Six-state clock model on the two-sublattice honeycomb lattice, with J₁, J₂ and J₂′

The infinite two-sublattice honeycomb lattice consists of the integer points (x, y) with x − y ≡ 1 (type A) or 2 (type B) mod 3, with metric R² = x² + xy + y². Each site has an angle φ that is a multiple of 60°, and H = Σ 2J cos(φᵢ − φⱼ), counting each pair once, with couplings labelled by symmetry class.

class | R² | example | pairs per site
1 | 1 | (1,0) to (0,1), A–B | 3/2
2 | 3 | (1,0) to (0,2), A–A | 3/2
2′ | 3 | (2,0) to (0,1), B–B | 3/2

Bound the ground-state energy per site, E₀, for (J₁, J₂, J₂′) = (2, −1, 1), (5, 3, −2), (2, 1, 1) and (−3, 2, −2).

With spatial averages C = ⟨2cos(φᵢ − φⱼ)⟩, the energy per site is E = (3/2)J₁C₁ + (3/2)J₂C₂ + (3/2)J₂′C₂′. An inequality that holds in every state of a small cluster can be averaged over all the cluster's symmetry images. That makes it a linear constraint on these moments in any configuration, periodic or not. Below, a, b, c, … are the values on a cluster's sites, in order, and brackets give the classes of their pairs. Each step adds a constraint that the last optimum violates, and minimizes E again. The steps were picked from a wider search, with the final certificate known.

For (2, −1, 1), E = 3C₁ − (3/2)C₂ + (3/2)C₂′. Term by term, E ≥ −12 at the moments (C₁, C₂, C₂′) = (−2, 2, −2).
On the triangle a (1,0), b (2,0), c (0,1) [ab, ac in class 1; bc in 2′], with [ab] for 2cos(a − b), 3[ab] + 3[ac] + 2[bc] ≥ −8 in all 6³ states, so L₁ = 4 + 3C₁ + C₂′ ≥ 0. It was −4 at the last optimum; now linear programming gives E ≥ −8 at (−2/3, 2, −2).
On the equilateral triangle a (1,−1), b (2,0), c (0,1) [all pairs in class 2′], [ab] + [ac] + [bc] ≥ −3 in all 6³ states, so L₂ = 1 + C₂′ ≥ 0. It was −1; now E ≥ −15/2 at (−1, 2, −1).
On the centred triangle a (1,−1), b (1,0), c (2,0), d (0,1) [ab, bc, bd in 1; ac, ad, cd in 2′], 3[ab] + 2[ac] + 2[ad] + 3[bc] + 3[bd] + 2[cd] ≥ −10 in all 6⁴ states, so L₃ = 10 + 9C₁ + 6C₂′ ≥ 0. It was −5; now E ≥ −20/3 at (−14/9, 2, 2/3).
On the sites of L₃, 5[ab] + 2[ac] + 2[ad] + 5[bc] + 5[bd] + 2[cd] ≥ −18 in all 6⁴ states, so L₄ = 6 + 5C₁ + 2C₂′ ≥ 0. It was −4/9; now E ≥ −13/2 at (−4/3, 2, 1/3).
The certificate is E + 13/2 = (1/8)L₃ + (3/8)L₄ + (3/2)(2 − C₂), in which no term is negative. From above, a search of periodic cells suggests φ = 240° at (0,1); φ = 180° at (1,2); φ = 120° at (2,0); otherwise φ = 0°, with periods (3,0), (0,3) (6-site √3×√3 cell). Per cell 2cos(φᵢ − φⱼ) sums to −12 over 9, 18 over 9 and 3 over 9 pairs, which matches the optimum, so E₀ = −13/2.
Relative to the ordering energy (a uniformly random configuration’s energy minus this one’s), 13/2, the gap went 85%, 23%, 15%, 2.6%, 0, and dropping one constraint reopens it to 6.2% (L₃) or 2.6% (L₄). For general couplings the multipliers are (5J₂′ − 2J₁)/8 on L₃, (6J₁ − 9J₂′)/8 on L₄ and −3J₂/2 on (2 − C₂). Varying J₂ alone, the proof holds for J₂ ≤ 0. Above 0 the structure is beaten by φ = 300° at (1,0), (0,4); φ = 240° at (−1,0), (0,2); φ = 180° at (1,−1), (2,1); φ = 120° at (0,1), (1,3); φ = 60° at (0,−1), (2,0); otherwise φ = 0°, with periods (3,−3), (3,3) (12-site cell), with moments (−4/3, 1/3, 1/3).

For (5, 3, −2), E = (15/2)C₁ + (9/2)C₂ − 3C₂′. With L₁ to L₄, E ≥ −30 at (−2, −2, 2).
On (1,0), (0,1), (0,2) [ab, bc in 1; ac in 2], 3[ab] + 2[ac] + 3[bc] ≥ −8 in all 6³ states, so L₅ = 4 + 3C₁ + C₂ ≥ 0. It was −4; now E ≥ −20 at (−2/3, −2, 2).
On (1,0), (−1,1), (0,2) [all pairs in class 2], [ab] + [ac] + [bc] ≥ −3 in all 6³ states, so L₆ = 1 + C₂ ≥ 0. It was −1; now E ≥ −18 at (−1, −1, 2).
On the centred triangle a (1,0), b (−1,1), c (0,1), d (0,2) [ac, bc, cd in 1; ab, ad, bd in 2], 2[ab] + 3[ac] + 2[ad] + 3[bc] + 2[bd] + 3[cd] ≥ −10 in all 6⁴ states, so L₇ = 10 + 9C₁ + 6C₂ ≥ 0. It was −5; now E ≥ −44/3 at (−14/9, 2/3, 2).
On the sites of L₇, 2[ab] + 5[ac] + 2[ad] + 5[bc] + 2[bd] + 5[cd] ≥ −18 in all 6⁴ states, so L₈ = 6 + 5C₁ + 2C₂ ≥ 0. It was −4/9; now E ≥ −29/2 at (−4/3, 1/3, 2).
The certificate is E + 29/2 = (5/8)L₇ + (3/8)L₈ + 3(2 − C₂′). Take φ = 240° at (1,0); φ = 180° at (0,2); φ = 120° at (2,1); otherwise φ = 0°, with periods (3,0), (0,3) (6-site √3×√3 cell). Per cell 2cos(φᵢ − φⱼ) sums to −12 over 9, 3 over 9 and 18 over 9 pairs, which matches the optimum, so E₀ = −29/2.
Relative to the ordering energy, 29/2, the gap went 107%, 38%, 24%, 1.1%, 0, and dropping one constraint reopens it to 14% (L₇) or 1.1% (L₈). As C₁ = −4/3 − (1/6)L₇ + (1/2)L₈, any configuration within ε of E₀ has −4/3 − (4/15)ε ≤ C₁ ≤ −4/3 + (4/3)ε.

For (2, 1, 1), E = 3C₁ + (3/2)C₂ + (3/2)C₂′. With L₁ to L₈, E ≥ −13/3 at (−4/9, −1, −1).
On the sites of L₃, [ab] + 2[ac] + 2[ad] + [bc] + [bd] + 2[cd] ≥ −6 in all 6⁴ states, so L₉ = 2 + C₁ + 2C₂′ ≥ 0. It was −4/9; now E ≥ −4 at (−2/3, −2/3, −2/3).
The certificate is E + 4 = (1/4)L₇ + (3/4)L₉. Take φ = 300° where x + y ≡ 0 mod 2; otherwise φ = 120° (4-site cell). Per cell 2cos(φᵢ − φⱼ) sums to −4 over 6, −4 over 6 and −4 over 6 pairs, which matches the optimum, so E₀ = −4.
Relative to the ordering energy, 4, the gap went 8.3%, 0, and dropping one constraint reopens it to 15% (L₇) or 8.3% (L₉). The simpler choice of φ = 180° on type A and φ = 0° on type B has moments (−2, 2, 2), so the certificate's nonzero terms are L₇ = 4 and L₉ = 4, and it lies (1/4)·4 + (3/4)·4 = 4 above the lower bound.

For (−3, 2, −2), E = −(9/2)C₁ + 3C₂ − 3C₂′. With L₁ to L₉, E ≥ −18 at (2, −1, 2).
On the sites of L₅, −3[ab] + 2[ac] − 3[bc] ≥ −8 in all 6³ states, so L₁₀ = 4 − 3C₁ + C₂ ≥ 0. It was −3; now E ≥ −27/2 at (1, −1, 2).
On the sites of L₇, 2[ab] − 3[ac] + 2[ad] − 3[bc] + 2[bd] − 3[cd] ≥ −10 in all 6⁴ states, so L₁₁ = 10 − 9C₁ + 6C₂ ≥ 0. It was −5; now E ≥ −11 at (14/9, 2/3, 2).
The certificate is E + 11 = (1/2)L₁₁ + 3(2 − C₂′). Take φ = 0° at (1,0); otherwise φ = 180°, with periods (3,0), (0,3) (6-site √3×√3 cell). Per cell 2cos(φᵢ − φⱼ) sums to 6 over 9, −6 over 9 and 18 over 9 pairs, and the moments are (2/3, −2/3, 2), so E₀ = −11.
Relative to the ordering energy, 11, the gap went 64%, 23%, 0, and dropping one constraint reopens it to 23% (L₁₁). The simpler choice of φ = 0° everywhere has moments (2, 2, 2), so the certificate's nonzero term is L₁₁ = 4, and it lies (1/2)·4 = 2 above the lower bound.

The searches whose results were kept took 0.09 s.